A spin-1 Coulomb problem with Weyl spin–orbit coupling, in a Zeeman field

In effective atomic units, H = ½p² + 0.4S·p − S_z − 1/r, with spin-1 matrices S. Enclose E, the lowest level with J_z = L_z + S_z = 2, in the 3D continuum.

Bounds are rounded outwards (lower ones down, upper ones up). Gaps and percentages come from the printed numbers.

Without the attraction, H₀ has the lowest band ½p² − √((0.4p_x)² + (0.4p_y)² + (0.4p_z − 1)²). At its minimum the spin lies along the field, and the energy is E₀ = −0.4²/2 − 1 = −1.08.

Absorbing the coupling into a matrix gauge field costs at most (0.16 + 0.16)/2, so the diamagnetic inequality gives E ≥ −0.5 − 0.16 − 1 = −1.66. Giving 0.275p² to the attraction puts its lowest level in this sector, n = 2, at −0.125/0.55. Then the band of H₀ − 0.275p² starts at −0.4²/0.9 − 1 = −53/45. Together, E ≥ −1.4051. From above, the trial function r e^(−λr) with nℓ, m, spin = 2p, 1, +1 has ⟨H⟩ = 0.5λ² − 0.5λ − 1, and λ = 0.5 gives E ≤ −1.125.

To prove E ≥ ε, show that H − ε has no negative eigenvalue. For a share t of the kinetic energy, write H − ε = [t(p² + λ²)/2 − 1/r] + W. The bracket is diagonal in the Sturmians, which are Coulomb functions with the common exponent λ and ⟨1/r⟩ = 1, here times i^ℓ. Its entries are tλn − 1, with n = radial nodes + ℓ + 1, so only the first few are negative. If W ≥ 0, then W ≥ WP(PWP)⁻¹PW for any projector P (Aronszajn), and with P on a few Sturmians that leaves a finite matrix. For one function φ, with w = ⟨s, Wφ⟩ on each Sturmian s, the determinant changes sign, so that one negative eigenvalue is lifted, if ⟨φ, Wφ⟩ + Σw²/(tλn − 1) < 0. Sturmians left out of a table have w = 0.

Take t = 0.5, λ = 0.8 and ε = −1.33. Then the band of H₀ − 0.25p² starts at −0.4²/1 − 1 = −1.16. That is at least ε + tλ²/2 = −1.17, so W ≥ 0. For the single Sturmian φ with nℓ, m, spin = 2p, 1, +1,
  Wφ = [0.8/r + 1.01 + 0.4S·p − S_z]φ.
The table has each operator's element between s and φ at λ = 1. By scaling, w is their sum with the weights 1.01/0.8 = 1.2625, 0.4 and −1/0.8 = −1.25, plus 0.8 for s = φ.
s (nℓ, m, spin) | overlap | S·p | S_z | w | tλn − 1 | w²/(tλn − 1)
2p, 1, +1 | 2 | 0 | 2 | 0.8250 | −0.2 | −3.403
3p, 1, +1 | −1 | 0 | −1 | −0.01250 | 0.2 | 7.8e-4
3d, 2, 0 | 0 | −√2 | 0 | −0.5657 | 0.2 | 1.600
3d, 1, +1 | 0 | 1 | 0 | 0.4000 | 0.2 | 0.8000
The last column and ⟨φ, Wφ⟩ = 0.8250 add up to −0.18 < 0. That lifts the bracket's only negative entry, so E ≥ −1.33.

Now P takes all Sturmians with n ≤ N. The upper bound is Rayleigh–Ritz's in the same shells, with its own λ, and both are checked in interval arithmetic.
N | functions | λ | t | lower | upper | gap/binding | seconds, given λ
2 | 1 | 0.8 | 0.5 | −1.33 | −1.125 | 1.5 | 0.009
3 | 4 | 0.8 | 0.4 | −1.269 | −1.193 | 0.55 | 0.009
4 | 10 | 0.8 | 0.34 | −1.235 | −1.2116 | 0.17 | 0.009
6 | 31 | 0.8 | 0.318 | −1.21907 | −1.21827 | 0.0058 | 0.01
8 | 64 | 0.8 | 0.317 | −1.218593 | −1.2185711 | 1.6e-4 | 0.02
11 | 136 | 0.8 | 0.31 | −1.218580539 | −1.218580453 | 6.2e-7 | 0.03
The binding energy obeys 0.138580453 ≤ E₀ − E ≤ 0.138580539, and relative gaps use its lower end. The earlier lower bounds fall short of the best upper one by 319% (diamagnetic inequality), 135% (shared kinetic energy) and 80% (one-function projection).

Perturbation theory from −1/8 adds −1 at first order, and −0.24 (ℓ = 2) at second order. Its total, −1.365, is below the best lower bound by 106% of the binding energy.

Keeping only the lowest angular momenta, at N = 8 and the same λ, with t searched afresh:
max ℓ | its weight in ψ at N = 11 (uncertified) | lower | upper
1 | 0.5148 | −1.33 | −1.125
2 | 0.3446 | −1.262 | −1.195
3 | 0.1103 | −1.233 | −1.2133
4 | 0.0249 | −1.2211 | −1.2175
5 | 0.0046 | −1.21893 | −1.21839

The best Ritz function's moments (uncertified), with the first trial's in brackets, are ⟨1/r⟩ ≈ 0.274 (0.250), ⟨r⟩ ≈ 4.54 (5.00), ⟨S·p⟩ ≈ −0.466 (0) and ⟨S_z⟩ ≈ 0.988 (1.00).

Varying a factor on the coupling:
factor | E₀ | binding at least | at most
0.3 | −1.0072 | 0.12625 | 0.12627
0.7 | −1.0392 | 0.13176 | 0.13177
1 | −1.08 | 0.13858 | 0.13859
1.4 | −1.1568 | 0.15086 | 0.15087

The sector's lowest level of H + gS_z is concave in g, and its slope is the mean ⟨S_z⟩. So the chords between lower bounds at ±g and E ≤ −1.218580453 enclose that mean.
g | lower at g | lower at −g | mean ≥ | ≤
0.3 | −0.923218060 | −1.515822682 | 0.9845 | 0.9909
0.03 | −1.188935507 | −1.248243173 | 0.98816 | 0.98876
0.003 | −1.215615221 | −1.221546032 | 0.98841 | 0.98853